Is Seidl's plan optimal for three electrons with a softened Coulomb repulsion?

On a continuous line, the unit cells from x = 0 to 6 have constant densities ρ = A 0.7, B 0.5, C 0.2, D 0.6, E 0.7, F 0.3. Pairs at distance d repel with w = 1/√(d² + 4). V is the least mean repulsion of any plan, a joint distribution of the 3 positions with density ρ.

Bounds on V are rounded outwards (lower ones down, upper ones up), and percentages come from the printed numbers. Numbers after “at least” are rounded down, and those after “within” up, as is the constant κ.

With ∫xρ = 8.5 and ∫x²ρ = 33.400, the mean d² of a pair is at most (33.400 − 72.25/3) ≈ 9.317, which would need a fixed centre of mass. As w is falling and convex in d², V ≥ 0.822.

The running totals of ρ are 0.7, 1.2, 1.4, 2, 2.7, 3. Seidl's plan puts particles where they reach t, t + 1 and t + 2, for t uniform in (0, 1), moving linearly through
t | positions | repulsion, at the unrounded positions
0 | 0, 1.6, 4 | 0.934
0.2 | 0.29, 2, 4.29 | 0.932
0.4 | 0.57, 3, 4.57 | 0.935
0.7 | 1, 3.5, 5 | 0.936
1 | 1.6, 4, 6 | 0.881
Integrating over t gives V ≤ 0.925900. The plan would be optimal if w were convex in d, but w is concave below d ≈ 1.41. The tangent at d = 2.55 stays under w down to 0, and using it on that stretch makes w convex and gives V ≥ 0.916100. The two differ because neighbours come within 1.50.

A plan on cell centres becomes a continuous one, with the same distances, when all particles slide together across their cells. This one gives V ≤ 0.9380:
probability | cells | d | repulsion, rounded
0.2 | ACE | 2, 4, 2 | 0.3536 + 0.2236 + 0.3536 = 0.9308
0.3 | ADE | 3, 4, 1 | 0.2774 + 0.2236 + 0.4472 = 0.9482
0.2 | ADF | 3, 5, 2 | 0.2774 + 0.1857 + 0.3536 = 0.8167
0.2 | BBE | 0, 3, 3 | 0.5000 + 0.2774 + 0.2774 = 1.0548
0.1 | BDF | 2, 4, 2 | 0.3536 + 0.2236 + 0.3536 = 0.9308

For a lower bound, take any plan and round each coordinate up or down at random, independently and without bias, to a mesh of spacing h. That adds a variance of h²/6 on average, so if w″ ≤ κ the repulsion rises by at most κh²/6 for each pair, or κh²/2 in all. Here w″ peaks at d² = 6, and κ = 0.0253 suffices. Whatever the plan, each cell's weight goes equally to its ends, giving node occupations m. So for any potential u on the nodes, the rounded plan costs at least the mesh bound, Σmu + min(repulsion − Σu), minimized over all their configurations. For h = 1, with an optimal u rounded:
x = 0, 1, 2, 3, 4, 5, 6: m = 0.35, 0.6, 0.35, 0.4, 0.65, 0.5, 0.15; u = 0, 0.1141, 0.2282, 0.2282, 0.2381, 0.124, 0
Rounded down, Σmu is 0.45637 and the minimum is 0.46439, with particles at 0, 2 and 5.

Finer meshes, with upper bounds from sliding plans across cells of side h (the best of which stands for V in gap/V), give
h | nodes | mesh bound | κh²/2, rounded up | V ≥ | V ≤ | gap/V | time
1 | 7 | 0.9207 | 0.0127 | 0.9080 | 0.9380 | 3.2% | <0.01 s
1/2 | 13 | 0.9237 | 0.0032 | 0.9205 | 0.9283 | 0.84% | <0.01 s
1/4 | 25 | 0.92428 | 0.00080 | 0.92348 | 0.92604 | 0.28% | 0.01 s
1/8 | 49 | 0.92482 | 0.00020 | 0.92462 | 0.92508 | 0.050% | 0.02 s
1/16 | 97 | 0.924853 | 0.000050 | 0.924803 | 0.924929 | 0.014% | 0.09 s
1/32 | 193 | 0.924868 | 0.000013 | 0.924855 | 0.924890 | 0.0038% | 0.6 s

In the finest mesh plan, particles can coincide, and the centre of mass has variance 0.27, against 0.33 in Seidl's. A particle's mean distance to its nearest neighbour, by its cell, is (uncertified)
cell | A | B | C | D | E | F
Seidl's plan | 2.12 | 2.13 | 1.81 | 1.64 | 1.88 | 1.75
mesh plan | 2.23 | 1.93 | 1.90 | 1.56 | 1.82 | 1.90

The best of these bounds are 0.924855 ≤ V ≤ 0.924890, so Seidl's plan is too high by at least 0.10%. Changing the range in w = 1/√(d² + s), and taking the better of the mesh h = 1/16 and the bounds from Seidl's plan:
s | V ≥ | V ≤ | Seidl's plan | which is
0.25 | 1.2306 | 1.2307 | 1.2307 | optimal, as the tangent at d = 0.64 leaves w unchanged at all its distances
1 | 1.1404 | 1.1405 | 1.1405 | optimal, as the tangent at d = 1.28 leaves w unchanged at all its distances
9 | 0.744119 | 0.744174 | 0.750060 | too high by at least 0.79%
36 | 0.44960 | 0.44962 | 0.45341 | too high by at least 0.84%